Bazley's bounds for two particles on a sphere around a magnetic monopole, with van der Waals repulsion

Two charged particles on a sphere that is pierced evenly by six flux quanta have H = ½(π₁² + π₂²) + V, with V = 80/r⁶ along the chord r, for unit radius. The π are kinetic momenta, every Landau level is kept, and there is no Zeeman term. E is the lowest level with total angular momentum 0, whose states are spatially symmetric.

Bounds are rounded outwards (lower ones down, upper ones up); a tiny safety margin can shift even round values. Gaps come from the printed numbers.

Write the state as f(r) times the free state in the lowest Landau level. On f, H = 3 + K + V, and means ⟨…⟩ have the weight r¹³ on [0, 2]. Here Krᵏ = ¼k(k + 14) rᵏ − k(k + 12) rᵏ⁻², so Kr² = −28 + 8r². ⟨Krᵏ⟩ = 0 gives ⟨r⁻⁶⟩ = 7/256, ⟨r⁻⁴⟩ = 7/80, ⟨r⁻²⟩ = 7/24, ⟨r²⟩ = 7/2, ⟨r⁴⟩ = 112/9, ⟨r⁶⟩ = 224/5, ⟨r⁸⟩ = 1792/11 and ⟨r¹⁰⟩ = 1792/3.

K has eigenfunctions f₀ = 1 and f₁ = 1 − (2/7)r², at 0 and 8, and ⟨f₁²⟩ = ⟨1 − (4/7)r² + (4/49)r⁴⟩ = 1 − 2 + 64/63 = 1/63. If P projects on the first n, Schwarz's inequality gives Bazley's V ≥ P(PV⁻¹P)⁻¹P. K plus this smaller operator is an n × n matrix with all other levels untouched, so its levels are lower bounds. V⁻¹ = r⁶/80 needs
⟨f₀|r⁶|f₀⟩ = ⟨r⁶⟩ = 224/5
⟨f₀|r⁶|f₁⟩ = ⟨r⁶ − (2/7)r⁸⟩ = 224/5 − 512/11 = −96/55
⟨f₁|r⁶|f₁⟩ = ⟨r⁶ − (4/7)r⁸ + (4/49)r¹⁰⟩ = 224/5 − 1024/11 + 1024/21 = 544/1155.
Normalized, V⁻¹ ≈ [[0.5600, −0.1732], [−0.1732, 0.3709]], which is inverted before rounding.
n = 1 gives the level 80/(224/5) ≈ 1.786 < 8, so E − 3 ≥ 1.785.
For n = 2, inverting and adding K gives [[2.08705, 0.97444], [0.97444, 11.15104]], with lowest eigenvalue 6.619045 − √(4.531995² + 0.97444²) ≈ 1.983 < 18, so E − 3 ≥ 1.983.

From above, ⟨1/r⁶ − (2/7)/r⁴⟩ = 7/256 − 1/40 = 3/1280 and ⟨1/r⁶ − (4/7)/r⁴ + (4/49)/r²⟩ = 7/256 − 1/20 + 1/42 = 31/26880 give the Ritz matrix [[2.1875, 1.4882], [1.4882, 13.8125]], with lowest eigenvalue 8 − √(5.8125² + 1.4882²) ≈ 2.000. Here are the bounds on E − 3, with gaps relative to V's shift of this level, about 2.00.
n | lower | upper | gap
1 | 1.785 | 2.188 | 20%
2 | 1.983 | 2.001 | 0.90%
4 | 1.99516 | 1.99531 | 0.0075%
8 | 1.99520987 | 1.99521050 | 3.2×10⁻⁵%
16 | 1.99521003487 | 1.99521003519 | 1.6×10⁻⁸%
Altogether 4.99521003487 ≤ E ≤ 4.99521003519.